Proving the ground-state spin of an eight-site piece of the triangular lattice as a site energy varies

The sites, with one orbital each, lie on a triangular grid:

   1
 2   3   4   5
       6   7
         8

The 12 nearest-neighbour bonds are 1–2–3–4–5, 6–7–8, 1–3, 3–6, 4–6, 4–7, 5–7 and 6–8. The Hamiltonian is H = −t Σ hᵢⱼ + U Σ nᵢ↑nᵢ↓, where hᵢⱼ = Σσ (c†ᵢσ cⱼσ + h.c.) hops along a bond. Here t = −1 and U = 8, so energies are in units of |t|.

Let H(λ) be this Hamiltonian with the energy of site 3 lowered by λ. E(S) is the finite model's lowest energy with four electrons and total spin S. Which spin is lowest at each point of 2 ≤ λ ≤ 5?

Lower bounds are rounded down, intervals where the spin is proved are rounded inwards, and those that contain a crossing outwards. Percentages come from the printed intervals.

Values on a grid prove nothing in between, but each E is a minimum of functions linear in λ, and so is concave. It therefore lies above the chord through any two lower bounds, between their points, and below the straight line ⟨H(λ)⟩ of any one trial state, whose slope is that state's occupation of the shifted sites, with a minus sign. The lower bounds below come from verified Cholesky factorizations (the numbers of multiplets are 378 for S = 1 and 70 for S = 2; 0.3 s in all), and the lines from the lowest state at each point, rounded upwards.

λ | E(1) ≥ | line above E(1) | E(2) ≥ | line above E(2) | other spins ≥
2 | −7.0792 | −5.5011 − 0.789λ | −7.1435 | −5.6133 − 0.765λ | −7.0126
3 | −7.9045 | −5.3341 − 0.8567λ | −7.9462 | −5.4405 − 0.8351λ | −7.8675
3.5 | −8.3394 | −5.2514 − 0.8822λ | −8.3703 | −5.3591 − 0.8603λ | −8.3142
3.85 | −8.6697 | −4.726 − 1.0243λ | −8.6740 | −5.3053 − 0.8749λ | −8.6335
4 | −8.8242 | −4.6817 − 1.0355λ | −8.8057 | −5.2832 − 0.8806λ | −8.7719
5 | −9.8996 | −4.3119 − 1.1175λ | −9.7023 | −5.1491 − 0.9106λ | −9.7210

The lines above E(1) from λ = 4 and 5 meet at λ ≈ 4.509756, at a height of −9.3516. The nearest rival chord, under E(2), is at −9.2627 there and clears both ends too, so S = 1 on that whole interval. Between λ = 3.85 and 4, the chord under E(1) minus the line −5.3053 − 0.8749λ above E(2) goes from 0.003965 to −0.0193, which gives S = 2 from 3.85 up to 3.8755. Between λ = 4 and 3.85, the chord under E(2) minus the line −4.6817 − 1.0355λ above E(1) goes from 0.0180 to −0.005625, which gives S = 1 from 4 down to 3.886. The points were chosen one at a time, each near the middle of a long stretch that was still open. Using every interval's chords and the lines from its two ends, they decide this much:

point added | proved | share of the range left open
2 and 5 | S = 2 on (2, 2.36); S = 1 on (4.26, 5) | 63%
3 | S = 2 on (2, 3.25); S = 1 on (4.18, 5) | 31%
3.5 | S = 2 on (2, 3.67); S = 1 on (4.15, 5) | 16%
4 | S = 2 on (2, 3.79); S = 1 on (3.9, 5) | 3.7%
3.85 | S = 2 on (2, 3.8755); S = 1 on (3.8804, 5) | 0.16%

The quintet and the triplet cross somewhere in 3.8755 ≤ λ ≤ 3.8804. At λ = 3.85 their lines' slopes are −0.8749 and −1.0243, so raising λ favours the triplet.